Choosing N-representability conditions beyond P, Q and G: 8 electrons in 7 orbitals of the molecule C₂H₆FN (SMILES NCCF)

The molecule C₂H₆FN (SMILES NCCF, with its heavy atoms numbered from the left). Bond lengths in Å: C2–C3 1.53; C3–F 1.38; C3–H9 1.09. We keep 8 electrons in 7 localized RHF/6-31G* orbitals, and freeze the other 26. Filled in the mean field: 1 = σ(C3–F), 2 = σ(C2–C3), 3 = σ(C3–H9), 4 = p(F). Empty: 5 = σ*(C3–F), 6 = σ*(C2–C3), 7 = σ*(C3–H9).

H = Σ h_pq E_pq + ½ Σ (pq|rs)(E_pq E_rs − δ_qr E_ps), where E_pq = a_p†a_q + b_p†b_q, and a and b annihilate up and down electrons. Our bounds are for this finite model, defined by these rounded integrals, with h_pq = h_qp, (pq|rs) = (qp|rs) = (rs|pq) and all others zero. Repulsion integrals under 15 were replaced by their mean field. All energies are in millihartree.
h11 = −4969, h22 = −3615, h33 = −3563, h44 = −4119, h55 = −3578, h66 = −2655, h77 = −2708, h12 = −112, h13 = −115, h14 = −39, h15 = 221, h16 = 7, h17 = −15, h23 = −126, h24 = −96, h25 = −132, h26 = 443, h27 = −54, h34 = 32, h35 = −114, h36 = 62, h37 = −439, h46 = −71, h47 = −27, h56 = 62, h57 = −70, h67 = −72
(11|11) = 923, (11|22) = 383, (11|33) = 386, (11|44) = 747, (11|55) = 702, (11|66) = 384, (11|77) = 397, (22|22) = 718, (22|33) = 406, (22|44) = 296, (22|55) = 449, (22|66) = 633, (22|77) = 414, (33|33) = 706, (33|44) = 294, (33|55) = 452, (33|66) = 403, (33|77) = 641, (44|44) = 888, (44|55) = 564, (44|66) = 297, (44|77) = 301, (55|55) = 654, (55|66) = 446, (55|77) = 460, (66|66) = 612, (66|77) = 411, (77|77) = 634
(14|14) = 69, (15|15) = 179, (23|23) = 15, (25|25) = 24, (26|26) = 152, (27|27) = 19, (35|35) = 27, (36|36) = 19, (37|37) = 158, (45|45) = 24, (56|56) = 27, (57|57) = 27, (67|67) = 21
(11|12) = 15, (11|13) = 16, (11|15) = −151, (11|24) = 15, (11|25) = 38, (11|26) = −84, (11|35) = 41, (11|37) = 85, (11|46) = 28, (11|56) = −32, (11|57) = 29, (11|67) = 24, (22|14) = 19, (22|15) = 75, (22|16) = −21, (22|35) = −15, (22|36) = −31, (22|37) = 96, (22|46) = −21, (22|57) = −25, (33|15) = 75, (33|17) = 22, (33|23) = 21, (33|26) = −94, (33|27) = 27, (33|56) = 24, (33|57) = 15, (44|15) = −201, (44|16) = 18, (44|17) = −15, (44|25) = 28, (44|26) = −44, (44|35) = 31, (44|37) = 45, (44|46) = 57, (44|47) = 27, (44|56) = −26, (44|57) = 24, (44|67) = 16, (55|15) = −23, (55|25) = 20, (55|26) = −109, (55|35) = 22, (55|37) = 112, (55|67) = 19, (66|15) = 72, (66|16) = −17, (66|36) = −23, (66|37) = 97, (66|46) = −20, (66|57) = −18, (77|15) = 75, (77|17) = 17, (77|26) = −100, (77|27) = 18, (77|56) = 17
(14|45) = −32, (15|26) = −31, (15|37) = 32, (15|46) = −27, (23|27) = 15, (25|56) = −23, (26|37) = −42, (27|67) = −18, (35|57) = 23, (36|67) = 16

How cheaply can we bound the energy E of the lowest singlet to within 0.2? The variational 2-RDM (two-electron reduced density matrix) lower bound, or bootstrap, is a semidefinite program. Its unknowns are the one- and two-body moments (expectation values), and it minimizes ⟨H⟩ under conditions that the true state meets. The moments that it finds, the minimizer, need not be those of any state. They can be taken real, and averaged over spin rotations. We start with the sum rules ⟨N⟩ = 8, ⟨E_pq N⟩ = 8⟨E_pq⟩ and ⟨S²⟩ = 0, and with ⟨O†O⟩ ≥ 0 for every O that removes two electrons (the P condition), adds two (Q) or moves one (G). At each step we try further conditions, going on to larger ones, up to a limit, if none gains much. We shortlist them by their results, and from that list keep the cheapest that meets the target, or else the cheapest that gains at least three quarters as much as the best.

For orbital 1, say, α1 = a1†a1, β1 = b1†b1, α1′ = 1 − α1, n1 = E11, m1 = 2 − n1, S1 is its spin, and s1 and d1 project on single and double occupation. A configuration lists the number of electrons in each orbital. The upper bound comes from a trial state, here the lowest singlet eigenvector, at −19465.390. Its main configurations, with their weights rounded down, are 2222000 97.5%, 2202002 0.77%, 2022020 0.66%, 0222200 0.58%, 2112011 0.10%, 1221110 0.05%. Numbers are computed in floating point unless they are called proved. Proved bounds are rounded outwards. Unproved energies and gains can be off by 1 in their last digit, as we round them so that they add up. Working uses the printed numbers, an expectation value given without working uses the unrounded moments, and a 0 may be a small number rounded.

Step 1. P, Q and G give −19467.674, which leaves a gap of 2.284. We show a few of the moments, rounded, in units of 10⁻⁴. We mostly pick ones that differ a lot from the trial state's, or that a test below depends on.
moment | meaning | trial state | minimizer
d5 | σ*(C3–F) doubly occupied | 65 | 75
m1n7 | holes in σ(C3–F) times electrons in σ*(C3–H9) | 8 | 124
m3n5 | holes in σ(C3–H9) times electrons in σ*(C3–F) | 15 | 136
n5n7 | electrons in σ*(C3–F) times electrons in σ*(C3–H9) | 8 | 133
S3·S5 | spin correlation of σ(C3–H9) and σ*(C3–F) | 0 | −5
E53² | a pair from σ(C3–H9) to σ*(C3–F) | −247 | −471
E62² | a pair from σ(C2–C3) to σ*(C2–C3) | −1634 | −1672
Against the trial state, the minimizer changes the terms of H that move no electrons by +3.55. Among the others, it saves most on moving a pair from σ(C3–H9) to σ*(C3–F) (−0.60), then a pair from σ(C2–C3) to σ*(C2–C3) (−0.57), then a pair from σ(C3–F) to σ*(C3–F) (−0.55).
With K = n5 + n6 + n7 electrons excited, ⟨K(K − 1)⟩/⟨K⟩ would be 1 for double excitations alone. It is 1.03 in the trial state and 2.07 in the minimizer, whose excitations come in larger bunches.

Erdahl's T1 condition is ⟨O†O + OO†⟩ ≥ 0 for any sum O of products of three annihilators. The three-body terms cancel. T2 is like T1, but for products of a creator followed by two annihilators. The negative eigenvalues of the whole T1 matrix, over spin orbitals, add up to −748 in those units, with most weight on products of the orbitals 237 (6%), 236 (6%), 256 (6%) and 357 (5%). Those of T2 add up to −3947, led by 2†37 (2%), 7†26 (2%), 5†15 (2%) and 3†37 (2%).

To find the numbered tests, we scan thousands of simple inequalities at the minimizer, and pick a few that it breaks, favouring short ones with a large estimated gain. For contrast, we sometimes add one that it meets.

(1) An orbital that is empty or doubly occupied acts as a spin ½ (Anderson's pseudospin), which adding a pair flips. W = ¼[(n5 − 1)(n7 − 1) + (E57² + E75²)] is a product of the pseudospins of σ*(C3–F) and σ*(C3–H9). It is ¼ or −¾ if neither is singly occupied, and otherwise 0. So W ≤ ¼(1 − s7).
⟨¼(1 − s7) − W⟩ = ⟨¼ n5 + ½ d7 − ¼ n5n7 − ½ E75²⟩ = ¼(163) + ½(85) − ¼(133) − ½(46) = 27, so it holds. The trial state gives 63.

(2) W = 3 S1·S5 + S3·S5 vanishes unless σ*(C3–F) has an unpaired electron. If only orbital 1 has one too, W ≥ −9/4, and if only 3 has, W ≥ −¾. If both have, W is 1 in the quartet and −1 ± ½√7 in the doublets. So, rounding down, W ≥ −(19/8) s5.
⟨(19/8) s5 + 3 S1·S5 + S3·S5⟩ = (19/8)(12) + 3(−12) + (−5) = −12.5, which is impossible. The trial state gives 2.3.

(3) X = α1′ + β5 − α5 takes integer values, so X(X − 1) ≥ 0.
⟨½X(X − 1)⟩ = ⟨α5 − α1′α5 + α1′β5 − α5β5⟩ = 81 − 75 + 67 − 75 = −2, which is impossible. The trial state gives 0.1.

Braces limit O to some orbitals. Three sets in braces give the orbitals for each of O's three factors. Doublet or quartet limits O to that spin. We can ask that a few orbitals have a positive reduced density matrix, with only the electron numbers and spins that the other orbitals can complete. Its higher moments are new unknowns, shared with any other condition on those orbitals.
A condition's cost is its number of Lagrange multipliers: one for an equation or inequality, and r(r + 1)/2 for each spin block with r rows, which makes 3724 for P, Q and G. Its least eigenvalue is that of its matrix at the current minimizer, in the moments' units, with a row for each distinct product of operators. Its gain is the rise in the bound when we add it and solve again. A density matrix has a row for each allowed state. Higher moments are chosen to make the least eigenvalue as large as possible, even where kept conditions share them.
To search for good orbitals for a type of condition, we estimate the gains of many choices, solve with up to three of the most promising, and list the best. Other candidates may just take the orbitals of a numbered test. In all we solve with 17 conditions, and list 7.
condition | cost | least eigenvalue | gain
density matrix of {1,5} | 15 | −0.52 | 0.071
T1 on {3,6,7} | 37 | −7.9 | 0.188
density matrix of {1,3,5} | 105 | −1.3 | 0.221
density matrix of {2,3,6} | 105 | −1.0 | 0.366
doublet T2 on {3,7}†{2,6}{3,7} | 136 | −11 | 0.128
quartet T2 on {2,3,7}†{2,5,6}{3,5,6} | 171 | −11 | 0.317
quartet T2 on {2,3,6,7} | 300 | −13 | 0.623
We keep quartet T2 on {2,3,6,7}, and the gap falls to 1.661.

Step 2. The unit is now 10⁻⁵.
moment | meaning | trial state | minimizer
d5 | σ*(C3–F) doubly occupied | 653 | 738
m1m3 | holes in σ(C3–F) times holes in σ(C3–H9) | 85 | 1203
m1n7 | holes in σ(C3–F) times electrons in σ*(C3–H9) | 84 | 1232
n5n7 | electrons in σ*(C3–F) times electrons in σ*(C3–H9) | 79 | 1282
E51² | a pair from σ(C3–F) to σ*(C3–F) | −15400 | −15707
⟨K(K − 1)⟩/⟨K⟩ is 1.84, against 1.03 in the trial state.

The negative eigenvalues of T1 add up to −5410, led by 256 (8%), 357 (7%), 137 (7%) and 126 (6%). Those of T2 add up to −27178, led by 5†15 (3%), 5†37 (2%), 1†37 (2%) and 7†15 (2%).

(4) This tests the amplitude for moving an electron from σ(C3–H9) to σ*(C3–F) with the T2 operators u = b5†a1a5, v = b2†a1a5 and w = b3†a1a5, writing (u,v) for ⟨u†v + vu†⟩.
(u,u) = ⟨α1α5β5′ + α1′α5′β5⟩ = ⟨α5 − α1′α5 + α1′β5 − α5β5⟩ = 818 − 749 + 664 − 738 = −5, which is already impossible
(v,v) = ⟨α1β2′α5 + α1′β2α5′⟩ = ⟨α1′ − α1′β2′ − α1′α5 + β2′α5⟩ = 755 − 168 − 749 + 205 = 43
(w,w) = ⟨α1β3′α5 + α1′β3α5′⟩ = ⟨α1′ − α1′β3′ − α1′α5 + β3′α5⟩ = 755 − 299 − 749 + 326 = 33
(u,v) = ⟨b5†b2α1′ − b5†b2α5⟩ = 31 − 2 = 29
(u,w) = ⟨b5†b3α1′ − b5†b3α5⟩ = 38 − 2 = 36
(v,w) = ⟨b3†b2α1′ − b3†b2α5⟩ = −46 − (−38) = −8
For O = 2u − v − w, (O,O) = 4(−5) + 43 + 33 − 4(29) − 4(36) + 2(−8) = −220, which is impossible. The trial state gives 33.

(5) The spin of σ*(C3–F) can't pair fully with σ(C3–F) and σ(C3–H9) at once. They have spin j ≤ 1, and its product with a spin ½ is at least −(j + 1)/2. So S5·(S1 + S3) ≥ −s5.
⟨s5 + S1·S5 + S3·S5⟩ = 160 + (−129) + (−8) = 23, so it holds. The trial state gives 41.

We solve with 16 conditions, and list 8.
condition | cost | least eigenvalue | gain
(4) alone | 1 | – | 0.026
(4) with any coefficients | 6 | −38 | 0.032
density matrix of {2,3,6} | 105 | −1.0 | 0.028
density matrix of {1,3,7} | 105 | −24 | 0.206
T1 on {1,3,5,7} | 220 | −143 | 0.211
quartet T2 on {1,3,5,7} | 300 | −160 | 0.244
quartet T2 on {1,2,3,5,7}†{1,5,7}{3,5,7} | 465 | −172 | 0.305
doublet T2 on {2,5,6}†{5,7}{1,3,5} | 561 | −92 | 0.073
The last addition has cut the gain of the density matrix of {2,3,6} from 0.366 to 0.028. We keep quartet T2 on {1,3,5,7}, and the gap falls to 1.417.

Step 3. The unit is now 10⁻⁴.
moment | meaning | trial state | minimizer
m2n5 | holes in σ(C2–C3) times electrons in σ*(C3–F) | 12 | 92
n5n6 | electrons in σ*(C3–F) times electrons in σ*(C2–C3) | 12 | 89
n6n7 | electrons in σ*(C2–C3) times electrons in σ*(C3–H9) | 14 | 40
E62² | a pair from σ(C2–C3) to σ*(C2–C3) | −1634 | −1667
E65m3 | an electron from σ*(C3–F) to σ*(C2–C3), times holes in σ(C3–H9) | 1 | 16
⟨K(K − 1)⟩/⟨K⟩ is 1.63, against 1.03 in the trial state.

The negative eigenvalues of T1 add up to −396, led by 256 (8%), 237 (8%), 126 (7%) and 125 (6%). Those of T2 add up to −1919, led by 1†26 (3%), 6†15 (3%), 2†15 (3%) and 5†26 (3%).

(6) This tests the amplitude for moving a pair from σ*(C2–C3) to σ*(C3–H9) with the T2 operators u = b6†a3a7, v = b5†a3a7, w = b6†a5a7 and x = b7†a3a6.
(u,u) = ⟨α3β6′α7 + α3′β6α7′⟩ = ⟨α7 + α3′β6 − α3′α7 − β6α7⟩ = 93 + 10 − 90 − 10 = 3
(v,v) = ⟨α3β5′α7 + α3′β5α7′⟩ = ⟨α7 + α3′β5 − α3′α7 − β5α7⟩ = 93 + 16 − 90 − 16 = 3
(w,w) = ⟨α5β6′α7 + α5′β6α7′⟩ = ⟨β6 − α5β6 + α5α7 − β6α7⟩ = 83 − 21 + 16 − 10 = 68
(x,x) = ⟨α3α6β7′ + α3′α6′β7⟩ = ⟨α6 − α3′α6 + α3′β7 − α6β7⟩ = 83 − 9 + 83 − 10 = 147
(u,v) = ⟨b6†b5α3′ − b6†b5α7⟩ = 4 − 0 = 4
(u,w) = ⟨−a5†a3β6 + a5†a3α7⟩ = −(−13) + 1 = 14
(u,x) = ⟨−a7†b7†b6a6⟩ = −18
(v,w) = ⟨−a5†b5†b6a3⟩ = −1
(v,x) = ⟨−a7†b7†b5a6⟩ = −1
(w,x) = 0
For O = 7u − 4v − w + x, (O,O) = 49(3) + 16(3) + 68 + 147 − 56(4) − 14(14) + 14(−18) + 8(−1) − 8(−1) − 2(0) = −262, which is impossible. The trial state gives 174.

We solve with 25 conditions, and list 12.
condition | cost | least eigenvalue | gain
(6) with any coefficients | 10 | −4.1 | 0.046
T1 on {2,5,6} | 37 | −2.5 | 0.014
density matrix of {1,2,6} | 105 | −0.98 | 0.164
quartet T2 on {1,2,4,6} | 300 | −7.7 | 0.197
T2 on {5,6,7}†{3,5}{6,7} | 378 | −5.4 | 0.073
density matrices of {1,2,6}, {1,5,6}, {2,4,6} and {2,5,6} | 420 | −1.2 | 0.265
quartet T2 on {1,3,4,5,6}†{1,5,6}{2,5,6} | 465 | −8.2 | 0.167
quartet T2 on {1,2,3,5,7}†{1,5,7}{3,5,7} | 465 | −6.5 | 0.061
doublet T2 on {1,3,5,7}†{1,5}{2,6} | 528 | −7.0 | 0.042
T1 on {2,3,5,6,7} | 875 | −8.7 | 0.325
T2 on {1,2,5,6}†{2,6}{1,2,4} | 1200 | −8.6 | 0.263
quartet T2 on {1,2,4,5,6} | 1275 | −12 | 0.407
We keep T1 on {2,3,5,6,7}, and the gap falls to 1.092.

Step 4.
moment | meaning | trial state | minimizer
m2m4 | holes in σ(C2–C3) times holes in p(F) | 0 | 13
m2n5 | holes in σ(C2–C3) times electrons in σ*(C3–F) | 12 | 78
n5n6 | electrons in σ*(C3–F) times electrons in σ*(C2–C3) | 12 | 77
E64² | a pair from p(F) to σ*(C2–C3) | −2 | 80
E51E64 | electrons from σ(C3–F) to σ*(C3–F) and from p(F) to σ*(C2–C3) | 444 | 545
Against the trial state, the minimizer changes the terms of H that move no electrons by +2.27. Among the others, it saves most on moving two electrons from σ(C3–F) and p(F) to σ*(C3–F) and σ*(C2–C3) (−0.54), then a pair from σ(C3–F) to σ*(C3–F) (−0.40), then a pair from σ(C2–C3) to σ*(C2–C3) (−0.26).
⟨K(K − 1)⟩/⟨K⟩ is 1.55, against 1.03 in the trial state.

The negative eigenvalues of T1 add up to −238, led by 267 (7%), 237 (6%), 125 (6%) and 256 (6%). Those of T2 add up to −1318, led by 1†26 (4%), 6†15 (3%), 2†15 (3%) and 2†46 (3%).

(7) This tests the amplitude for moving a pair from σ(C2–C3) to σ*(C2–C3) with the T2 operators u = b2†a4a6, v = b4†a2a6, w = b5†a4a5 and x = b6†a2a4.
(u,u) = ⟨β2′α4α6 + β2α4′α6′⟩ = ⟨α4′ − β2′α4′ + β2′α6 − α4′α6⟩ = 8 − 3 + 71 − 7 = 69
(v,v) = ⟨α2β4′α6 + α2′β4α6′⟩ = ⟨α2′ − α2′β4′ − α2′α6 + β4′α6⟩ = 80 − 3 − 78 + 4 = 3
(w,w) = ⟨α4α5β5′ + α4′α5′β5⟩ = ⟨α5 − α4′α5 + α4′β5 − α5β5⟩ = 80 − 6 + 5 − 71 = 8
(x,x) = ⟨α2α4β6′ + α2′α4′β6⟩ = ⟨1 − α2′ − α4′ − β6 + α2′α4′ + α2′β6 + α4′β6⟩ = 10000 − 80 − 8 − 82 + 4 + 71 + 4 = 9909
(u,v) = ⟨−a4†b4†b2a2⟩ = 1
(u,w) = ⟨−a6†b5†b2a5⟩ = −4
(u,x) = ⟨a6†b6†b2a2⟩ = −826
(v,w) = 0
(v,x) = ⟨−a6†b6†b4a4⟩ = −40
(w,x) = ⟨a5†b6†b5a2⟩ = 4
For O = 12u + 6v + 4w + x, (O,O) = 144(69) + 36(3) + 16(8) + 9909 + 144(1) + 96(−4) + 24(−826) + 48(0) + 12(−40) + 8(4) = −431, which is impossible. The trial state gives 301. Mixing in 431/732 ≈ 59% of the trial state would repair it, so alone it can close at most that much of the gap.

We solve with 16 conditions, and list 7.
condition | cost | least eigenvalue | gain
(7) alone | 1 | – | 0.022
T1 on {1,2,5,6} | 220 | −4.8 | 0.036
density matrix of {1,2,4,6} | 902 | −0.27 | 0.225
quartet T2 on {1,2,3,4,5,6,7}†{1,5,6}{2,5,6} | 903 | −8.5 | 0.210
T2 on {2,4,5,6}†{2,4}{4,5,6} | 1200 | −2.6 | 0.044
quartet T2 on {1,2,4,5,6} | 1275 | −9.4 | 0.307
doublet T2 on {1,2,4,5,6}†{1,5}{1,2,6} | 1540 | −7.9 | 0.097
We keep quartet T2 on {1,2,4,5,6}, and the gap falls to 0.785.

Step 5.
moment | meaning | trial state | minimizer
m1n7 | holes in σ(C3–F) times electrons in σ*(C3–H9) | 8 | 46
m3n5 | holes in σ(C3–H9) times electrons in σ*(C3–F) | 15 | 55
n5n7 | electrons in σ*(C3–F) times electrons in σ*(C3–H9) | 8 | 50
E51² | a pair from σ(C3–F) to σ*(C3–F) | −1540 | −1556
E62² | a pair from σ(C2–C3) to σ*(C2–C3) | −1634 | −1653
⟨K(K − 1)⟩/⟨K⟩ is 1.37, against 1.03 in the trial state.

The negative eigenvalues of T1 add up to −143, led by 367 (9%), 267 (8%), 237 (7%) and 135 (6%). Those of T2 add up to −712, led by 2†37 (3%), 7†15 (3%), 3†37 (3%) and 2†15 (3%).

We solve with 23 conditions, and list 12.
condition | cost | least eigenvalue | gain
quartet T2 on {1,3,7}†{1,3,7}{2,3,7} | 171 | −1.3 | 0.024
T1 on {1,2,3,7} | 220 | −1.1 | 0.005
doublet T2 on {1,2,3,7}†{1,3}{3,7} | 406 | −0.64 | 0.000
density matrix of {1,2,4,6} | 902 | −0.01 | 0.005
density matrix of {2,3,5,7} | 902 | −0.10 | 0.161
quartet T2 on {1,2,3,5,7} | 1275 | −4.7 | 0.088
density matrices of {1,2,3,5} and {2,3,5,7} | 1804 | −0.17 | 0.212
T1 on {1,2,3,5,6,7} | 2695 | −6.7 | 0.231
quartet T2 on {1,2,3,5,7}†{1,3,5,6,7}{2,3,5,6,7} | 2850 | −5.5 | 0.139
quartet T2 on {1,2,3,5,6,7} | 4095 | −5.9 | 0.176
all of T1 | 6958 | −7.4 | 0.350
quartet T2 on {1,2,3,5,6,7}†{1,3,4,5,6,7}{2,3,4,5,6,7} | 8001 | −6.2 | 0.264
We keep all of T1, and the gap falls to 0.435.

Step 6.
moment | meaning | trial state | minimizer
m2n5 | holes in σ(C2–C3) times electrons in σ*(C3–F) | 12 | 32
m3n5 | holes in σ(C3–H9) times electrons in σ*(C3–F) | 15 | 35
n5n6 | electrons in σ*(C3–F) times electrons in σ*(C2–C3) | 12 | 34
E62² | a pair from σ(C2–C3) to σ*(C2–C3) | −1634 | −1650
E62E73 | electrons from σ(C2–C3) to σ*(C2–C3) and from σ(C3–H9) to σ*(C3–H9) | 665 | 684
⟨K(K − 1)⟩/⟨K⟩ is 1.22, against 1.03 in the trial state.

The negative eigenvalues of T2 add up to −166, led by 2†26 (5%), 6†26 (4%), 3†15 (3%) and 3†36 (3%).

We solve with 10 conditions, and list 7.
condition | cost | least eigenvalue | gain
density matrix of {1,2,3,5} | 902 | −0.06 | 0.045
density matrices of {1,2,3,5} and {1,3,5,6} | 1804 | −0.06 | 0.050
quartet T2 on {1,2,3,4,5,6} | 4095 | −1.2 | 0.067
quartet T2 on {1,2,3,5,6,7}†{1,3,4,5,6,7}{2,3,4,5,6,7} | 8001 | −2.0 | 0.091
doublet T2 on {1,2,3,4,5}†{2,3,5}{1,2,3,5,6,7} | 9180 | −1.5 | 0.026
quartet T2 | 10878 | −2.1 | 0.115
all of T2 | 69874 | −6.7 | 0.410
We keep all of T2, and the gap falls to 0.025.

T2′ extends T2 by letting each of its two squares add its own single annihilators, on any of the same orbitals, to O.
These six additions cost 79582, and meet the target. Leaving out each addition in turn would lose 0.000, 0.000, 0.000, 0.000, 0.000 and 0.410. So all of T1, the costliest that the target can spare, could now be dropped, which would save 6958 and leave a gap of 0.025. For comparison, P, Q and G would leave 0.504 with all of T1 at a cost of 6958, or 0.025 with all of T2′ at a cost of 74781.

For the conditions that we kept, the Lagrange multipliers write H as a constant plus terms with nonnegative expectation values (a sum-of-squares certificate, too long to print). Rounding them and the trial state, checking in exact arithmetic and rounding the result outwards proves −19465.416 ≤ E ≤ −19465.390.
Evaluating the certificate in the trial state shows where the remaining gap is, rounded so as to add up: 0.001 in P, 0.009 in G, 0.001 in all of T1 and 0.014 in all of T2. The other conditions have under 0.001 each.